Lower bounds from spin-reflection positivity for a C₁₁H₁₁ radical with one square in the Pariser–Parr–Pople model

The molecule is C₁₁H₁₁, with the SMILES [CH2]C=C(C=C)C(=C)C1=CC=C1. Its 11 carbons, numbered in that order, have one π orbital each, and the 11 bonds are 1–2–3–4–5, 6–7, 8–9–10–11, 3–6, 6–8 and 8–11. The Hamiltonian is H = −t Σ hᵢⱼ + U Σ nᵢ↑nᵢ↓ + Σ Vᵢⱼ(nᵢ − 1)(nⱼ − 1), where hᵢⱼ = Σσ (c†ᵢσ cⱼσ + h.c.) hops along a bond. Here t = 2.4 eV and U = 11.26 eV. The geometry is idealized as flat, with bonds of 1.4 Å, regular rings, radial bonds from the rings and 120° angles in the chains; 1–2–3–6, 6–3–4–5, 2–3–6–7 and 3–6–8–9 are trans. The last sum has each pair of atoms once. At r Å apart, Vᵢⱼ is Ohno's form U/√(1 + (Ur/14.4)²) rounded to 0.01 eV, which at the shortest distances gives 7.59 eV at 1.40 Å, 6.11 eV at 1.98 Å and 5.25 eV at 2.425 Å.

E(M) is the lowest energy of this finite lattice model with 11 π electrons and Sᶻ = M, that is, with total spin at least M. We certify these energies and the spin gap.

Bounds are rounded outwards (lower ones down, upper ones up), unless marked ≈. Differences and percentages come from the printed numbers.

Atoms 1, 3, 5, 7, 8 and 10 form one sublattice, against five in the other, and we start from half the difference, M = 1/2. Exchange particles and holes for the down spins, with a sign on one sublattice. A state becomes a 462×462 matrix W, indexed by the occupations a of six up electrons and b of six down holes. H acts as L(W) = TW + WT + D∘W, where T is the spinless hopping, ∘ multiplies entries, and D(a, b) = ½Σᵢⱼ Vᵢⱼ(aᵢ − bᵢ)(aⱼ − bⱼ) with Vᵢᵢ = 11.26 eV. Moving one electron from atom 1 to 2 costs D = 11.26 − 7.59 = 3.67 eV. The matrix V has no eigenvalue below 1.69 eV, so the cross term −a·Vb is minus a Gram matrix.

Replacing a Hermitian W by |W| can't raise that term and changes no other, so some lowest state has W₀ ⪰ 0 (Lieb). If W ≻ 0 and L(W) ⪰ eW, then E(1/2) tr(W₀W) = tr(W₀L(W)) ≥ e tr(W₀W). This matrix form of Barta's bound needs only 462×462 factorizations for 213,444 amplitudes. The Hückel levels are ±5.548, ±4.471, ±2.614, ±2.400 and 0 (three times) eV. W = 1 has L(W) = 2T, so the lowest six give e ≈ 2×(−15.033) = −30.066 eV. The best determinant found gives −20.54846 eV and a converged Lanczos vector −21.67688 eV. Errors below are measured from the latter, as shares of the correlation energy between the two, 1.12842 eV.

The matrix exp(−βT) is a projected spin-density-wave state, and multiplying its entries by exp(−gD), a Jastrow factor, keeps it positive (β and g are in 1/eV). With tr W² = 1 and δ = 10⁻⁷ added to the diagonal, the largest e and the Rayleigh quotient bracket E(1/2) (a dash is below −100):

β | g = 0 | g = 0.02 | g = 0.05 | g = 0.07 | g = 0.1
0.3 | [−33, −19.9] | [−24.3, −19.7] | [−23.3, −19.2] | [−23.5, −18.7] | [−24.0, −17.9]
0.5 | [–, −20.68] | [−69, −20.97] | [−25.4, −21.09] | [−22.57, −20.99] | [−23.1, −20.6]
0.7 | [–, −20.3] | [–, −20.91] | [−38, −21.34] | [−25.1, −21.43] | [−23.3, −21.30]
1.5 | [–, −19.7] | [–, −20.4] | [−61, −21.12] | [−44, −21.37] | [−34, −21.47]
3 | [–, −19.5] | [–, −20.3] | [−77, −21.05] | [−75, −21.32] | [−77, −21.44]
10 | [–, −19.5] | [–, −20.3] | [–, −21.05] | [–, −21.32] | [–, −21.44]

The best lower bound here, at β = 0.5 and g = 0.07, errs by 79%, and the best upper bound, at β = 1.5 and g = 0.1, by 18%. The latter state's own lower bound is worse than that of W = 1. Lanczos vectors grown from W = 1 needn't be positive, so δ is tuned for their lower bounds.

steps | least eigenvalue of W | δ | E(1/2) ≥ | error | E(1/2) ≤ | error
4 | −0.03 | 0.1 | −25.28 | 319% | −18.301 | 299%
8 | −0.01 | 0.1 | −23.22 | 137% | −21.406 | 24%
12 | −0.001 | 0.01 | −24.22 | 225% | −21.626 | 4.5%
16 | −0.005 | 0.3 | −25.30 | 321% | −21.643 | 3.0%
24 | −6×10⁻⁴ | 0.003 | −22.32 | 57% | −21.6721 | 0.42%
32 | −5×10⁻⁴ | 0.01 | −24.64 | 263% | −21.6755 | 0.12%
48 | −2×10⁻⁵ | 3×10⁻⁴ | −22.46 | 69% | −21.67687 | 0.00089%

After 128 Lanczos steps, W's eigenvalues begin 0.742, 0.511, 0.231, 0.135 and 0.125, and three of the 462 are below 10⁻⁷. With δ = 10⁻⁹ it proves −21.67689 ≤ E(1/2) ≤ −21.67688 eV, in 3.0 s. Other sectors go the same way.

M | size of W | free electrons | E(M) ≥ | E(M) ≤ | E(M) − E(M − 1)
1/2 | 462 | −30.066 | −21.6769 | −21.6768 | –
3/2 | 330 | −30.066 | −21.4048 | −21.4047 | [0.2720, 0.2722]
5/2 | 165 | −25.266 | −17.8671 | −17.8670 | [3.5376, 3.5378]
7/2 | 55 | −20.038 | −14.1608 | −14.1607 | [3.7062, 3.7064]
9/2 | 11 | −11.096 | −7.6719 | −7.6718 | [6.4888, 6.4890]
11/2 | 1 | 0.000 | 0.0000 | 0.0000 | [7.6718, 7.6719]

So the ground state is a doublet, and the lowest state of higher spin is 0.2720 to 0.2722 eV above it, against 0.000 eV for free electrons.